Certified bond orders and spin densities of an open chain of 5 sites in the Hubbard model

The five sites have one orbital each, and the four bonds are 1–2–3–4–5. The Hamiltonian is H = −t Σ hᵢⱼ + U Σ nᵢ↑nᵢ↓, where hᵢⱼ = Σσ (c†ᵢσ cⱼσ + h.c.) hops along a bond. Here t = 1 and U = 4, so energies are in units of t.

Consider the lowest state of this finite lattice model with five electrons and total spin S = Sᶻ = 1/2, or the equal mixture if there are several. We bound its expectation values of 10 local operators X, such as h₁₂, Sᶻ₃, n₁↑n₁↓ and S₁·S₂. A bond's order is ⟨hᵢⱼ⟩/2.

Bounds are rounded outwards (lower ones down, upper ones up). Ratios and percentages come from the printed numbers.

The one-electron levels are ±1.732, ±1 and 0, so five free electrons leave an open shell, with one in the orbital at 0. Site by site, the frontier orbital is (0.58, 0, −0.58, 0, 0.58) at 0. A numerical eigenvector of spin 1/2 over 100 determinants shows that the lowest doublet has ⟨H⟩ ≤ −2.4173, against −1.9033 for the best determinant found, a correlation energy of 0.5140. So that doublet's ⟨X⟩ lies between the least and greatest values over all moments that obey its ceiling on ⟨H⟩, make ⟨A†B⟩ a positive semidefinite matrix, and have ⟨A†Z⟩ = 0 for Z = Σnᵢ − 5 and the total Sᶻ − 1/2 and S⁺. They are also invariant under particle–hole conjugation and the symmetry (1↔5, 2↔4). A and B run over 1, cᵢσ, nᵢ, nᵢ↑nᵢ↓, cᵢ↑cᵢ↓ and the spins Sᵢ and the families below, together with adjoints, spin-rotated images and i ↔ j.

level | added | moments | ⟨H⟩ ≥ | room under the ceiling | room/correlation energy | seconds for all X
1 | nᵢ↓cᵢ↑ on the 5 sites | 68 | −2.6623 | 0.2450 | 48% | 0.5
2 | Sᶻᵢcⱼ↑ + S⁻ᵢcⱼ↓ on the 4 bonds; Sᶻᵢcₖ↑ + S⁻ᵢcₖ↓ on the 3 pairs i, k two bonds apart | 150 | −2.4524 | 0.0351 | 6.8% | 1.1
3 | nᵢcⱼ↑ on the 4 bonds; c†c and cc on all 10 pairs (the D, Q and G conditions); c†ⱼ↓cᵢ↑cᵢ↓ on the 4 bonds; the spin-½ parts of c†cc, one factor per site, on the 3 connected triples | 462 | −2.4204 | 0.0031 | 0.60% | 8.1
4 | stationarity conditions, ⟨[H, A†B]⟩ = 0, true of any eigenstate, for A and B of the form cᵢ↑ or nᵢ↓cᵢ↑ | 462 | −2.4202 | 0.0029 | 0.56% | 6.8

Each end of each interval on ⟨X⟩ has its own verified certificate.

X | free electrons | level 1 | level 2 | level 3 | level 4 | symmetry-averaged trial state
h₁₂ | 1.577 | [0.63, 1.54] | [0.96, 1.33] | [1.1056, 1.2180] | [1.1503, 1.1782] | 1.1668
h₂₃ | 1.155 | [0.54, 1.30] | [0.74, 1.08] | [0.8339, 0.9368] | [0.8707, 0.8963] | 0.8822
h₁₂ − h₂₃ | 0.422 | [−0.55, 0.88] | [−0.07, 0.54] | [0.1837, 0.3694] | [0.2544, 0.3071] | 0.2846
Sᶻ₁ | 0.167 | [−0.06, 0.35] | [0.132, 0.319] | [0.2126, 0.2553] | [0.2280, 0.2421] | 0.2351
Sᶻ₂ | 0.000 | [−0.21, 0.25] | [−0.164, 0.013] | [−0.1190, −0.0877] | [−0.1145, −0.1000] | −0.1082
Sᶻ₃ | 0.167 | [−0.23, 0.42] | [0.09, 0.33] | [0.2089, 0.2745] | [0.2321, 0.2579] | 0.2464
n₁↑n₁↓ | 0.222 | [0.015, 0.119] | [0.046, 0.088] | [0.0587, 0.0712] | [0.0640, 0.0659] | 0.0650
n₂↑n₂↓ | 0.250 | [0.049, 0.164] | [0.079, 0.124] | [0.0937, 0.1069] | [0.0996, 0.1010] | 0.1005
S₁·S₂ | −0.233 | [−0.63, 0.64] | [−0.524, −0.356] | [−0.4829, −0.4337] | [−0.4681, −0.4515] | −0.4611
S₂·S₃ | −0.125 | [−0.68, 0.37] | [−0.360, −0.204] | [−0.3019, −0.2549] | [−0.2850, −0.2688] | −0.2752

Level 1 proves that the interaction lowers ⟨n₁↑n₁↓⟩. Level 2 proves that the interaction lowers ⟨S₁·S₂⟩. Level 3 proves that ⟨h₁₂⟩ > ⟨h₂₃⟩ and that the spin density on site 2 is negative. Subtracting level 4's intervals of h₁₂ and h₂₃ would give [0.2540, 0.3075], about the same as bounding the difference itself. Stationarity narrows the intervals by 54% for Sᶻ₂ up to 89% for n₂↑n₂↓.

A worse trial state raises the ceiling. At level 3 the interval for h₂₃ then grows like this:

ceiling raised by | room | interval | width/√room
0 | 0.0031 | [0.8339, 0.9368] | 1.8
0.003 | 0.0061 | [0.8122, 0.9565] | 1.8
0.009 | 0.0121 | [0.7809, 0.9839] | 1.8
0.05 | 0.0531 | [0.6580, 1.0804] | 1.8

From the first row to the third, the width goes as the room to the power 0.50, near the ½ expected if the least energy at fixed ⟨X⟩ is quadratic in ⟨X⟩.